Local energies for the three-state quantum Potts model on the complete bipartite graph of 2 + 3 sites

The bonds ⟨ij⟩ are 1–3, 1–4, 1–5, 2–3, 2–4, 2–5. Each site has one of three colours. A bond with equal colours has energy J, and each change of one site's colour has amplitude −h. Enclose the lowest eigenvalue E₀ for
  (a) J = 3; h = 2 on sites 1, 2 and 1 elsewhere
  (b) J = 3; h = 1

Bounds are rounded outwards (lower ones down, upper ones up). Percentages come from the rounded numbers as printed.

(a) No off-diagonal element is positive, so by Perron–Frobenius some ground state is nonnegative and has every symmetry. Up to the site permutations (3 4 5), (1 2) and (3 4), and renaming the colours, the amplitudes (with their weights) are ψ₁ on AAAAA (3), ψ₂ on AAAAB (18), ψ₃ on AAABB (18), ψ₄ on AAABC (18), ψ₅ on AABBB (6), ψ₆ on AABBC (18), ψ₇ on ABAAA (12), ψ₈ on ABAAB (36), ψ₉ on ABAAC (36), ψ₁₀ on ABABC (36), ψ₁₁ on ABACC (36), ψ₁₂ on ABCCC (6). The weight w counts the configurations that share an amplitude. H is symmetric for the squared norm Σ wψ², and ⟨H⟩ = Σ wψ(Hψ)/Σ wψ². On the amplitudes, H acts as
  (Hψ)₁ = 18ψ₁ − 6ψ₂ − 8ψ₇
  (Hψ)₂ = −ψ₁ + 11ψ₂ − 2ψ₃ − 2ψ₄ − 4ψ₈ − 4ψ₉
  (Hψ)₃ = −2ψ₂ + 6ψ₃ − 2ψ₄ − ψ₅ − ψ₆ − 4ψ₈ − 4ψ₁₁
  (Hψ)₄ = −2ψ₂ − 2ψ₃ + 6ψ₄ − 2ψ₆ − 8ψ₁₀
  (Hψ)₅ = −3ψ₃ − 3ψ₆ − 4ψ₇ − 4ψ₁₂
  (Hψ)₆ = −ψ₃ − 2ψ₄ − ψ₅ − 2ψ₆ − 4ψ₉ − 4ψ₁₁
  (Hψ)₇ = −2ψ₁ − 2ψ₅ + 7ψ₇ − 3ψ₈ − 3ψ₉ − 2ψ₁₂
  (Hψ)₈ = −2ψ₂ − 2ψ₃ − ψ₇ + 7ψ₈ − 3ψ₉ − 2ψ₁₀ − 2ψ₁₁
  (Hψ)₉ = −2ψ₂ − 2ψ₆ − ψ₇ − 3ψ₈ + 6ψ₉ − 2ψ₁₀ − 4ψ₁₁
  (Hψ)₁₀ = −4ψ₄ − 2ψ₈ − 2ψ₉ + 2ψ₁₀ − 2ψ₁₁
  (Hψ)₁₁ = −2ψ₃ − 2ψ₆ − 2ψ₈ − 4ψ₉ − 2ψ₁₀ + 2ψ₁₁ − ψ₁₂
  (Hψ)₁₂ = −4ψ₅ − 4ψ₇ − 6ψ₁₁
The row sums are 4, −2, −8, −8, −14, −14, −5, −5, −8, −8, −11, −14, so E₀ ≥ −14 (Gershgorin).

For any positive ψ, the lowest level is a weighted average of the entry-by-entry ratios Hψ/ψ, as the overlap of ψ with that nonnegative ground state shows. So the least ratio is a lower bound (Barta), while ⟨H⟩ is an upper bound. ψ = (2, 2, 3, 3, 6, 5, 3, 3, 3, 3, 4, 6) gives Hψ = (0, −16, −31, −26, −60, −53, −25, −15, −30, −26, −38, −60), with ratios of about 0, −8, −10.33, −8.67, −10, −10.6, −8.33, −5, −10, −8.67, −9.5, −10. The least gives E₀ ≥ −53/5 = −10.6, and ⟨H⟩ = (−576 − 1674 − 1404 − 2160 − 4770 − 900 − 1620 − 3240 − 2808 − 5472 − 2160)/(12 + 72 + 162 + 162 + 216 + 450 + 108 + 324 + 324 + 324 + 576 + 216) = −4464/491 ≤ −9.0916.

ψ = (4, 5, 9, 8, 19, 16, 8, 6, 8, 7, 11, 18) gives Hψ = (−22, −39, −75, −68, −179, −152, −68, −54, −78, −68, −104, −174), with ratios of about −5.5, −7.8, −8.33, −8.5, −9.42, −9.5, −8.5, −9, −9.75, −9.71, −9.45, −9.67. The least gives E₀ ≥ −39/4 = −9.75, and ⟨H⟩ = (−264 − 3510 − 12150 − 9792 − 20406 − 43776 − 6528 − 11664 − 22464 − 17136 − 41184 − 18792)/(48 + 450 + 1458 + 1152 + 2166 + 4608 + 768 + 1296 + 2304 + 1764 + 4356 + 1944) ≤ −9.3065.

Hence −9.75 ≤ E₀ ≤ −9.3065, a gap of 4.8% of the trial energy's depth below the best unsymmetrized configuration (at 0). Numerically (uncertified) E₀ ≈ −9.3252, so the lower bound has 96% of the slack.

(b) Now
  (Hψ)₁ = 18ψ₁ − 6ψ₂ − 4ψ₇
  (Hψ)₂ = −ψ₁ + 11ψ₂ − 2ψ₃ − 2ψ₄ − 2ψ₈ − 2ψ₉
  (Hψ)₃ = −2ψ₂ + 6ψ₃ − 2ψ₄ − ψ₅ − ψ₆ − 2ψ₈ − 2ψ₁₁
  (Hψ)₄ = −2ψ₂ − 2ψ₃ + 6ψ₄ − 2ψ₆ − 4ψ₁₀
  (Hψ)₅ = −3ψ₃ − 3ψ₆ − 2ψ₇ − 2ψ₁₂
  (Hψ)₆ = −ψ₃ − 2ψ₄ − ψ₅ − 2ψ₆ − 2ψ₉ − 2ψ₁₁
  (Hψ)₇ = −ψ₁ − ψ₅ + 8ψ₇ − 3ψ₈ − 3ψ₉ − ψ₁₂
  (Hψ)₈ = −ψ₂ − ψ₃ − ψ₇ + 7ψ₈ − 2ψ₉ − 2ψ₁₀ − ψ₁₁
  (Hψ)₉ = −ψ₂ − ψ₆ − ψ₇ − 2ψ₈ + 6ψ₉ − 2ψ₁₀ − 3ψ₁₁
  (Hψ)₁₀ = −2ψ₄ − 2ψ₈ − 2ψ₉ + 4ψ₁₀ − 2ψ₁₁
  (Hψ)₁₁ = −ψ₃ − ψ₆ − ψ₈ − 3ψ₉ − 2ψ₁₀ + 2ψ₁₁ − ψ₁₂
  (Hψ)₁₂ = −2ψ₅ − 2ψ₇ − 6ψ₁₁
The row sums are 8, 2, −4, −4, −10, −10, −1, −1, −4, −4, −7, −10, so E₀ ≥ −10.

ψ = (1, 1, 2, 2, 5, 5, 2, 2, 2, 2, 3, 5) gives Hψ = (4, −6, −14, −12, −35, −31, −7, −2, −13, −10, −18, −32), with ratios 4, −6, −7, −6, −7, −6.2, −3.5, −1, −6.5, −5, −6, −6.4. The least gives E₀ ≥ −7, and ⟨H⟩ = (12 − 108 − 504 − 432 − 1050 − 2790 − 168 − 144 − 936 − 720 − 1944 − 960)/(3 + 18 + 72 + 72 + 150 + 450 + 48 + 144 + 144 + 144 + 324 + 150) = −3248/573 ≤ −5.6684.

ψ = (2, 3, 7, 6, 18, 16, 5, 4, 6, 5, 9, 16) gives Hψ = (−2, −15, −36, −36, −111, −99, −26, −18, −33, −30, −53, −100), with ratios of about −1, −5, −5.14, −6, −6.17, −6.19, −5.2, −4.5, −5.5, −6, −5.89, −6.25. The least gives E₀ ≥ −25/4 = −6.25, and ⟨H⟩ = (−12 − 810 − 4536 − 3888 − 11988 − 28512 − 1560 − 2592 − 7128 − 5400 − 17172 − 9600)/(12 + 162 + 882 + 648 + 1944 + 4608 + 300 + 576 + 1296 + 900 + 2916 + 1536) ≤ −5.9060.

Hence −6.25 ≤ E₀ ≤ −5.9060, a gap of 5.8% of the trial energy's depth below the best unsymmetrized configuration (at 0). Numerically E₀ ≈ −5.9311, so the lower bound has 93% of the slack.